Intermediate Hamiltonians for the attractive Hellmann potential in two dimensions

In the continuum in two dimensions, H = −½∇² + V(r) in atomic units, with V(r) = −(1 + 0.5e^(−0.2r))/r. Bound the lowest level E with |m| = 1, by splitting off a solvable Coulomb Hamiltonian H₀ and projecting the rest on N functions. Errors, in brackets, are relative to the binding energy.

Bounds are rounded outwards (lower ones down, upper ones up), and the Sturmians' κ and Z in the safe direction. Errors come from the printed numbers.

Write H = H₀ + W with W > 0. By Cauchy–Schwarz, W ≥ Σ|i⟩(B⁻¹)ᵢⱼ⟨j| for any N functions, where Bᵢⱼ = ⟨i|1/W|j⟩. Bazley takes H₀'s lowest eigenstates, so the levels are bounded below by those of an N×N matrix, but capped at the first level of H₀ that is left out. Ritz's upper bound uses ⟨i|W|j⟩ in place of B⁻¹. Integrals and eigenvalues are enclosed in interval arithmetic, and errors are measured from the middle of a validated node count's interval. The tables give that matrix's lowest eigenvalue, the cap, and the resulting bounds.

For |m| = 1, −0.417234915 < E < −0.417234913, and the next level is between −0.121116 and −0.121115. The base potential −1.5/r leaves W = 0.5(1 − e^(−0.2r))/r. H₀'s levels begin −0.5, −0.18 and −9/98, and its first two reduced radial functions are r^(3/2) e^(−r) and (1 − 2r/5)r^(3/2) e^(−3r/5). In the first, ⟨1/W⟩ ≈ 12.16552, whose inverse 0.0821995 replaces ⟨W⟩ = 331/3993 ≈ 0.0828951. For N = 2, with normalized functions, B ≈ [[12.16552, −0.8872930], [−0.8872930, 17.33401]] and B⁻¹ ≈ [[0.0825076, 0.00422340], [0.00422340, 0.0579062]].
N | matrix's lowest | cap | lower | Ritz | lower, next level
1 | −0.4178005 | −0.18 | −0.41781 (0.14%) | −0.41710 (0.032%) | −0.180 (49%)
2 | −0.417553 | −9/98 | −0.41756 (0.078%) | −0.417188 (0.011%) | −0.12204 (0.76%)
3 | −0.4175002 | −1/18 | −0.41751 (0.066%) | −0.417201 (0.0081%) | −0.12163 (0.42%)
4 | −0.417480 | −9/242 | −0.41748 (0.059%) | −0.417206 (0.0069%) | −0.12153 (0.34%)
6 | −0.417464 | −0.02 | −0.41747 (0.056%) | −0.417209 (0.0062%) | −0.12146 (0.28%)

Bound Coulomb states are not complete, but the Sturmians Sₙ, which are r^(3/2) e^(−κr) times Laguerre polynomials orthonormal in the weight 1/r, are. With a base −Z/r, they make H₀ + ½κ² diagonal, with entries κ(n + 1.5) − Z for n = 0, 1, …. Projecting W on Sₙ/r then proves E ≥ −½κ² if that diagonal plus B⁻¹ is positive, and no omitted entry is negative. Any Z ≥ 1.5 keeps W positive, and Z is taken about as large as the omitted entries allow. The Ritz column uses its own κ, at which −½κ² is its result. For N = 1, κ = 0.913581 and Z = 2.28 give the entries −0.9096285 and 0.0039525, and B⁻¹ ≈ 0.9096295 lifts the first to 1.0×10⁻⁶. For N = 2, κ = 0.9134985 and Z = 3.1 give the entries −1.72975225, −0.81625375 and 0.09724475. Then B ≈ [[0.5774948878, 0.02034756763], [0.02034756763, 0.5600820539]], and the sum [[0.004084199, −0.06298962], [−0.06298962, 0.9714873]] has determinant 5.5×10⁻⁸.
N | κ | Z | lower | Sturmian Ritz | time
1 | 0.913581 | 2.28 | −0.417316 (0.019%) | −0.4145 (0.66%) | 50 ms
2 | 0.9134985 | 3.1 | −0.4172398 (0.0012%) | −0.417164 (0.017%) | 0.1 s
3 | 0.913493231 | 4.1 | −0.417234942 (6.7×10⁻⁶%) | −0.4172329 (0.00048%) | 0.2 s
From below, one Sturmian beats the best result with six bound states.